Anharmonic zero-point energy of ClOBr

In dimensionless normal coordinates q ∈ ℝ³, without rotational and Coriolis terms, model ClOBr by H = Σωᵢ(pᵢ² + qᵢ²)/2 + V₃ + V₄ + 0.006Σqᵢ⁶, with pᵢ = −i∂ᵢ. In cm⁻¹, ω₁ = 668 (O–Cl stretch), ω₂ = 568 (O–Br stretch) and ω₃ = 235 (bend), and

V₃ = −40q₁³ − 19q₁²q₂ − 17q₁²q₃ + 35q₁q₂² − 23q₂³ − 22q₂²q₃ − 3.5q₃³,
V₄ = 3q₁⁴ + 3.1q₁³q₂ − 1.9q₁²q₂² − 1.5q₁²q₃² − 3.9q₁q₂³ + 1.6q₂⁴ + 2.6q₂³q₃ + 0.23q₂²q₃² + 0.16q₃⁴.

These are the leading terms, rounded, of a fit to B3LYP/def2-TZVPP gradients, and the sextic wall is added by hand. Bound the lowest eigenvalue E. All claims are about this model, not about experiment.

Bounds, including any figure marked "at least", are rounded outwards (lower ones down, upper ones up), and the threshold for t is rounded up. Widths and percentages come from the printed numbers.

The wall is needed. Without it, the potential along q = t(0, −1, 1) is 401.5t² − 2.5t³ − 0.61t⁴, negative beyond t = 23.7, so a wave packet moved out there has arbitrarily low energy.

The harmonic ground state has energy 735.5, plus ¾(3 + 1.6 + 0.16) + ¼(−1.9 − 1.5 + 0.23) = 2.7775 from V₄ and 0.03375 from the wall. So E ≤ 738.31125. At second order, V₃'s mean slopes lower this by 42.5²/1336 + 44²/1136 + 24.75²/470 = 4.360, and its three-quantum states by 1.196 (0.599 from q₁³). The result, 732.755, is no bound.

For polynomials Wᵢ(q), ‖(∂ᵢ + Wᵢ)ψ‖² ≥ 0 says that pᵢ² ≥ ∂ᵢWᵢ − Wᵢ². So E ≥ L if the potential plus Σωᵢ(∂ᵢWᵢ − Wᵢ²)/2 − L is a sum of squares. A semidefinite program finds W and a Gram matrix of size 20, which are then made exact and checked. The slack is the distance from L to the best upper bound, 732.823, relative to the 5.49 by which the harmonic state lies above that.

terms in Wᵢ | coefficients | L | slack | time
linear | 12 | 442.7 | 5280% | 100 ms
linear, and qᵢ², qᵢ³ | 18 | 661.8 | 1290% | 100 ms
any quadratic (without qᵢ³) | 30 | 665.8 | 1220% | 100 ms
cubic in qᵢ and one other mode | 48 | 732.18 | 12% | 200 ms
any cubic | 60 | 732.33 | 9.0% | 200 ms

Ritz's method gives E ≤ 734.00 with up to 2 quanta (10 states), 732.828 with up to 4 quanta (35 states), 732.824 with up to 6 quanta (84 states) and 732.823 with up to 14 quanta (680 states).

The last certificate's largest terms are

W₁ ≈ 0.998q₁ − 0.06q₁² − 0.045 − 0.028q₁q₂ + 0.021q₂²
W₂ ≈ q₂ − 0.056 − 0.04q₂² + 0.036q₁q₂ − 0.034q₂q₃
W₃ ≈ 0.998q₃ − 0.074 − 0.039q₁² − 0.019q₁q₂ − 0.015q₃²

To first order, −40q₁³ calls for 3·(−40)/2004 = −0.060 as the coefficient of q₁² in W₁; the optimum has −0.060. The dual program is a relaxation: it minimizes the energy over moments of q that obey just these inequalities. The next table gives the fall in L when one Wᵢ alone is kept linear, and uncertified moments for linear W / cubic W / the best Ritz state.

mode | loss | ⟨q⟩ | ⟨q²⟩ | ⟨q⁴⟩
1 (668) | 78 | 0.013 / 0.064 / 0.064 | 0.840 / 0.512 / 0.511 | 56.12 / 0.55 / 0.79
2 (568) | 55 | −0.012 / 0.077 / 0.077 | 0.780 / 0.511 / 0.510 | 89.21 / 0.61 / 0.79
3 (235) | 5.3 | 0.112 / 0.107 / 0.106 | 1.251 / 0.515 / 0.515 | 112.55 / 0.80 / 0.80

Of the first row's slack, the second row (one-mode terms) removes 76%, and the fourth (those and pairs of modes) 99.78%. For this model of ClOBr, 732.33 ≤ E ≤ 732.823, a width of 0.067% of E. The harmonic value 735.5 is too high by at least 2.6, and the second-order one is not excluded. With the wall raised from 0.006, the same methods give [732.63, 732.90] (width 0.27) at 0.018 and [732.89, 733.16] (width 0.27) at 0.06.

Gaps and ratios use the printed bounds unless stated. Intermediate decimals and uncertified values are each rounded from full precision, but the second-order result uses the printed terms. The final lower bound is the row 'any cubic', and needs its whole certificate, not just the terms printed.